Lower bounds from smaller clusters, for charges (+2, −1, +1, −1, −1) of masses (5, 2, 1.5, 1.5, 1)

Five point charges move in continuous three-dimensional space, with H = Σ pᵢ²/2mᵢ + Σᵢ<ⱼ qᵢqⱼ/rᵢⱼ and ħ = 1. Particles 1 to 5 have charges +2, −1, +1, −1, −1 and masses 5, 2, 1.5, 1.5, 1. E is the bottom of the spectrum, at zero total momentum. Labels such as 12 name groups of particles. Bound E by splitting H.

Bounds are rounded outwards (lower ones down, upper ones up), with each ν in the sums over pairs rounded down. Gaps, and percentages of them, come from the printed numbers.

If H is split into pieces, E is at least the sum of their ground energies. An attraction −g/r with kinetic energy νk²/2, where the momentum k is conjugate to the separation, has the ground energy −g²/(2ν). An isolated pair has ν = 1/mᵢ + 1/mⱼ:
attracting pairs | g | ν | energy alone
12 | 2 | 0.7 | −20/7
14 | 2 | 13/15 | −30/13
15 | 2 | 1.2 | −5/3
23 | 1 | 7/6 | −3/7
34 | 1 | 4/3 | −0.375
35 | 1 | 5/3 | −0.3

Drop the repulsions (13, 24, 25, 45) and divide each particle's kinetic energy equally among its attractions. Rounded down, the pairs get ν₁₂ = 0.3166; ν₁₄ = 0.4; ν₁₅ = 17/30; ν₂₃ = 0.4722; ν₃₄ = 5/9; ν₃₅ = 13/18, so E ≥ −½[4/0.3166 + 4/0.4 + 4/(17/30) + 1/0.4722 + 1/(5/9) + 1/(13/18)] ≥ −17.498. Better, particle 1 gives 0.87 to 12 and 0.13 to 14; 2 gives all to 12; 3 gives 0.5 to 23, 0.48 to 34 and 0.02 to 35; 4 gives 0.97 to 14 and 0.03 to 34; 5 gives 0.67 to 15 and 0.33 to 35. Then ν₁₂ = 0.674; ν₁₄ = 0.6726; ν₁₅ = 0.67; ν₂₃ = 1/3; ν₃₄ = 0.34; ν₃₅ = 0.3433, and E ≥ −½[4/0.674 + 4/0.6726 + 4/0.67 + 1/(1/3) + 1/0.34 + 1/0.3433] ≥ −13.354.

At zero total momentum p₁ can be eliminated, and any combination Σcₙpₙ with cⱼ − cᵢ = 1 (and c₁ = 0) is conjugate to the separation of i and j. A semidefinite program picks
k₁₂ = p₂ + 0.342p₃ + 0.179p₄ + 0.196p₅, ν₁₂ = 0.645
k₁₄ = 0.127p₂ + 0.284p₃ + p₄ + 0.151p₅, ν₁₄ = 0.766
k₁₅ = 0.083p₂ + 0.205p₃ + 0.091p₄ + p₅, ν₁₅ = 0.989
k₂₃ = −0.249p₂ + 0.751p₃ + 0.084p₄ + 0.108p₅, ν₂₃ = 0.524
k₃₄ = −0.056p₂ − 0.656p₃ + 0.344p₄ − 0.092p₅, ν₃₄ = 0.552
k₃₅ = −0.04p₂ − 0.497p₃ − 0.051p₄ + 0.503p₅, ν₃₅ = 0.621
To three decimals, Σνk² is 0.699p₂² + 0.865p₃² + 0.865p₄² + 1.199p₅² + 0.399p₂·p₃ + 0.4p₂·p₄ + 0.399p₂·p₅ + 0.399p₃·p₄ + 0.399p₃·p₅ + 0.399p₄·p₅, and twice the kinetic energy is 0.7p₂² + 0.867p₃² + 0.867p₄² + 1.2p₅² + 0.4p₂·p₃ + 0.4p₂·p₄ + 0.4p₂·p₅ + 0.4p₃·p₄ + 0.4p₃·p₅ + 0.4p₄·p₅. Unrounded, the latter minus the former is positive semidefinite. So E ≥ −½[4/0.645 + 4/0.766 + 4/0.989 + 1/0.524 + 1/0.552 + 1/0.621] ≥ −10.400.

A triple can also keep part of a repulsion. Each takes a positive part of the kinetic form, which fixes its three ν (rounded here, with their shares of the isolated values; the rest of each is spent in triples that lack that pair). Its energy is at least inf (hφ)/φ for its Hamiltonian h and any φ > 0 (Barta). Here log φ is a polynomial of 255 terms in compactified distances, and Bernstein expansions verify the infimum. With optimized shares:
124: potential −0.84/r₁₂ − 0.98/r₁₄ + 1/r₂₄, with ν₁₂ = 0.2719 (39%), ν₁₄ = 0.3688 (43%), ν₂₄ = 0.2451 (21%). Its pair 14 alone would have −1.302, and the triple is above −1.3173.
125: potential −0.64/r₁₂ − 0.98/r₁₅ + 0.88/r₂₅, with ν₁₂ = 0.2242 (32%), ν₁₅ = 0.5067 (42%), ν₂₅ = 0.3517 (23%). Its pair 15 alone would have −0.9477, and the triple is above −0.9561.
145: potential −0.54/r₁₄ − 0.68/r₁₅ + 0.66/r₄₅, with ν₁₄ = 0.2397 (28%), ν₁₅ = 0.3731 (31%), ν₄₅ = 0.2695 (16%). Its pair 15 alone would have −0.6197, and the triple is above −0.6259.
123: potential −0.52/r₁₂ − 0.9/r₂₃ + 0.86/r₁₃, with ν₁₂ = 0.2015 (29%), ν₂₃ = 0.5837 (50%), ν₁₃ = 0.1316 (15%). Its pair 23 alone would have −0.6938, and the triple is above −0.6992.
235: potential −0.1/r₂₃ − 0.13/r₃₅ + 0.12/r₂₅, with ν₂₃ = 0.09914 (8.5%), ν₃₅ = 0.14376 (8.6%), ν₂₅ = 0.00533 (0.36%). Its pair 35 alone would have −0.0588, and the triple is above −0.0619.
345: potential −0.27/r₃₄ − 0.33/r₃₅ + 0.34/r₄₅, with ν₃₄ = 0.2681 (20%), ν₃₅ = 0.3537 (21%), ν₄₅ = 0.0059 (0.35%). Its pair 35 alone would have −0.1539, and the triple is above −0.1567.
134: potential −0.48/r₁₄ − 0.73/r₃₄ + 0.7/r₁₃, with ν₁₄ = 0.2533 (29%), ν₃₄ = 0.5520 (41%), ν₁₃ = 0.0823 (9.5%). Its pair 34 alone would have −0.4827, and the triple is above −0.4865.
135: potential −0.34/r₁₅ − 0.54/r₃₅ + 0.44/r₁₃, with ν₁₅ = 0.2910 (24%), ν₃₅ = 0.5558 (33%), ν₁₃ = 0.0540 (6.2%). Its pair 35 alone would have −0.2623, and the triple is above −0.2641.
No attraction goes to 234. So E ≥ −1.3173 − 0.9561 − 0.6259 − 0.6992 − 0.0619 − 0.1567 − 0.4865 − 0.2641 ≥ −4.568.

From above, 300 correlated Gaussians give E ≤ −4.063, in ball arithmetic. Relative to that energy:
pieces | E ≥ | gap | seconds
pairs, equal shares | −17.498 | 331% | –
pairs, tuned shares | −13.354 | 229% | –
pairs, mixed momenta | −10.400 | 156% | 0.04
triples | −4.568 | 12% | 210
Thus −4.568 ≤ E ≤ −4.063, from the row for triples. Triples close 92% of the gap that pairs leave.

The rest is uncertified. The triples' own trial energies add up to −4.524, so up to about 8.7% of their gap comes from bounding them, and the rest from the splitting. With the repulsions dropped, the best triples would give about −10.1. In the Gaussian state the repulsion is 0.00876 (13), 1.23 (24), 0.00438 (25) and 0.00438 (45), or 20% of the pairs' gap of 6.337. Each triple's mean in that state exceeds its bound. The last column is the loss, relative to |E|, of the best splitting without that triple and its copies.
triple | mean | excess, over all copies | loss without it
124 | −1.1873 | 0.1300 | 27%
125 | −0.8565 | 0.0996 | 16%
145 | −0.5451 | 0.0808 | 9.0%
123 | −0.6431 | 0.0561 | 12%
235 | −0.0503 | 0.0116 | under 0.5%
345 | −0.1272 | 0.0295 | 2.5%
134 | −0.4320 | 0.0545 | 9.1%
135 | −0.2219 | 0.0422 | 5.2%

The relaxations' optimal ⟨1/r⟩, beside the Gaussian state's:
pairs | coupling | pairs' optimum | triples' optimum | Gaussians
12 | −2 | 3.10 | 2.0 | 2.58
13 | +2 | dropped | 0.45 | 0.00438
14 | −2 | 2.61 | 1.5 | 1.80
15 | −2 | 2.02 | 1.0 | 0.00438
23 | −1 | 1.91 | 0.81 | 0.00438
24 | +1 | dropped | 0.57 | 1.23
25 | +1 | dropped | 0.42 | 0.00438
34 | −1 | 1.81 | 0.76 | 0.00438
35 | −1 | 1.61 | 0.71 | 0.600
45 | +1 | dropped | 0.39 | 0.00438